Critical couplings of the finite-range well (1 − r²)³, from Birman–Schwinger traces

In the continuum in three dimensions, H = −∇² − g v(r) (ħ = 1, mass ½), with v(r) = (1 − r²)³ for r < 1 and v = 0 beyond. Bound states with ℓ = 0 appear at couplings g₁ < g₂ < …. Bound the first two from the sums Tₙ = Σⱼ gⱼ⁻ⁿ, then repeat for ℓ = 1 and for ℓ = 2.

Bounds are rounded outwards (lower ones down, upper ones up). Percentages come from the printed numbers.

At zero energy the radial function is f, with f″ + 2f′/r = −g v f and f(0) = 1. It joins 1/r at r = 1 when the Jost function D(g) = f(1) + f′(1) vanishes. In f = Σ(−g)ⁿfₙ, with f₀ = 1, the step from v fₙ to fₙ₊₁ turns r^p into r^(p+2)/((p + 2)(p + 3)). With D = Σ(−g)ⁿdₙ, so that dₙ₊₁ = ∫₀¹ r v fₙ dr:

v f₀ = 1 − 3r² + 3r⁴ − r⁶
f₁ = r²/6 − 3r⁴/20 + r⁶/14 − r⁸/72
d₁ = 1/2 − 3/4 + 1/2 − 1/8 = 1/8 = 0.125
v f₁ = r²/6 − 13r⁴/20 + 143r⁶/140 − 2129r⁸/2520 + 341r¹⁰/840 − 19r¹²/168 + r¹⁴/72
f₂ = r⁴/120 − 13r⁶/840 + 143r⁸/10080 − 2129r¹⁰/277200 + 341r¹²/131040 − 19r¹⁴/35280 + r¹⁶/19584
d₂ = 1/24 − 13/120 + 143/1120 − 2129/25200 + 341/10080 − 19/2352 + 1/1152 = 4441/1411200 ≈ 0.003146967
d₃ ≈ 0.00003324383, d₄ ≈ 1.924517×10⁻⁷, d₅ ≈ 7.025960×10⁻¹⁰

Decimals are shown rounded, and later steps use unrounded values. D is the determinant Π(1 − g/gⱼ) of a positive kernel, so T₁ = d₁, T₂ = d₁T₁ − 2d₂, and so on by Newton's identities:

T₂ = 1/64 − 4441/705600 = 823/88200 ≈ 0.009331066
T₃ = 823/705600 − 4441/11289600 + 8211397/82335052800 = 40099/45945900 ≈ 0.0008727438
T₄ ≈ 0.00010909298 − 0.00002936456 + 4.15548×10⁻⁶ − 7.6981×10⁻⁷ ≈ 0.00008311409
T₅ ≈ 7.932422×10⁻⁶

Positivity means Tₙ^(−1/n) < g₁ < Tₙ₋₁/Tₙ. By Bonferroni's inequalities, the first zero of D cut off at order n is a lower bound for odd n and an upper one for even n. A validated node count gives 10.4742629 < g₁ < 10.4742631, and brackets give each printed bound's relative error, from the middle of that interval.

n | Tₙ^(−1/n) | Tₙ₋₁/Tₙ | zero at order n
1 | 8.0 (24%) | none | 8.0 (24%)
2 | 10.35 (1.2%) | 13.4 (28%) | 11.11 (6.1%)
3 | 10.464 (0.098%) | 10.70 (2.2%) | 10.442 (0.31%)
4 | 10.4732 (0.010%) | 10.501 (0.26%) | 10.4756 (0.013%)
5 | 10.47415 (0.0011%) | 10.4778 (0.034%) | 10.474229 (0.00032%)

Four traces also define a 2×2 Ritz problem, (T₁ − gT₂)(T₃ − gT₄) = (T₂ − gT₃)², or g² − 162.0074g + 1588.899 = 0. Its roots G₁ ≈ 10.4863 and G₂ ≈ 151.52 give g₁ ≤ 10.487, 2.1 times closer than T₃/T₄, and g₂ ≤ 151.6. Taking G₂⁻⁴ ≈ 1.90×10⁻⁹ out of T₄ raises that trace's bound from 10.47324 to g₁ ≥ 10.47330, which removes 5.9% of its error. Taking G₁⁻² ≈ 0.0090940 out of T₂ gives g₂ ≥ 64.9, which is 14% below the node count's g₂ ≈ 75.047.

For ℓ = 1, the divisor is (p + 2)(p + 5) and D = f(1) + f′(1)/3:
v f₀ = 1 − 3r² + 3r⁴ − r⁶
f₁ = r²/10 − 3r⁴/28 + r⁶/18 − r⁸/88
d₁ = 1/6 − 1/4 + 1/6 − 1/24 = 1/24 ≈ 0.04166667
v f₁ = r²/10 − 57r⁴/140 + 853r⁶/1260 − 5539r⁸/9240 + 569r¹⁰/1848 − 71r¹²/792 + r¹⁴/88
f₂ = r⁴/280 − 19r⁶/2520 + 853r⁸/110880 − 5539r¹⁰/1201200 + 569r¹²/332640 − 71r¹⁴/188496 + r¹⁶/26752
d₂ = 3959/6652800 ≈ 0.0005950878
d₃ ≈ 4.294099×10⁻⁶, d₄ ≈ 1.867761×10⁻⁸
T₂ = 1/576 − 3959/3326400 = 227/415800 ≈ 0.0005459355
T₃ = 227/9979200 − 3959/159667200 + 95005243/7374868300800 = 62423/5761615860 ≈ 0.00001083429
T₄ ≈ 4.514286×10⁻⁷ − 3.248796×10⁻⁷ + 1.789208×10⁻⁷ − 7.471043×10⁻⁸ ≈ 2.307594×10⁻⁷
Then g² − 430.3509g + 17839.40 = 0, so 45.62 ≤ g₁ ≤ 46.48 and, from T₂, 109 ≤ g₂ ≤ 384.

For ℓ = 2, the divisor is (p + 2)(p + 7) and D = f(1) + f′(1)/5:
v f₀ = 1 − 3r² + 3r⁴ − r⁶
f₁ = r²/14 − r⁴/12 + r⁶/22 − r⁸/104
d₁ = 1/10 − 3/20 + 1/10 − 1/40 = 1/40 = 0.025
v f₁ = r²/14 − 25r⁴/84 + 157r⁶/308 − 3743r⁸/8008 + 853r¹⁰/3432 − 85r¹²/1144 + r¹⁴/104
f₂ = r⁴/504 − 25r⁶/5544 + 157r⁸/32032 − 3743r¹⁰/1201200 + 853r¹²/700128 − 85r¹⁴/304304 + r¹⁶/34944
d₂ = 7129/28828800 ≈ 0.0002472874
d₃ ≈ 1.343436×10⁻⁶, d₄ ≈ 4.643241×10⁻⁹
T₂ = 1/1600 − 7129/14414400 = 47/360360 ≈ 0.0001304251
T₃ = 47/14414400 − 7129/1153152000 + 1834753/455238784000 = 13/11724900 ≈ 1.108751×10⁻⁶
T₄ ≈ 2.771879×10⁻⁸ − 3.225250×10⁻⁸ + 3.358591×10⁻⁸ − 1.857296×10⁻⁸ ≈ 1.047924×10⁻⁸
Then g² − 854.0726g + 77918.76 = 0, so 98.84 ≤ g₁ ≤ 103.9 and, from T₃, 166 ≤ g₂ ≤ 751.

In these two cases node counts give g₁ ≈ 45.753 and 99.820, and g₂ ≈ 142.80 and 228.74, so g₂/g₁ goes from 7.16 to 3.12 and 2.29. Bargmann's 1/T₁ now falls short of g₁ by 48% and 60%, and T₂^(−1/2) by 6.5% and 12%. These intervals don't order the second ℓ = 0 level and the first ℓ = 2 level, which the node count puts at g ≈ 75.047 and 99.820.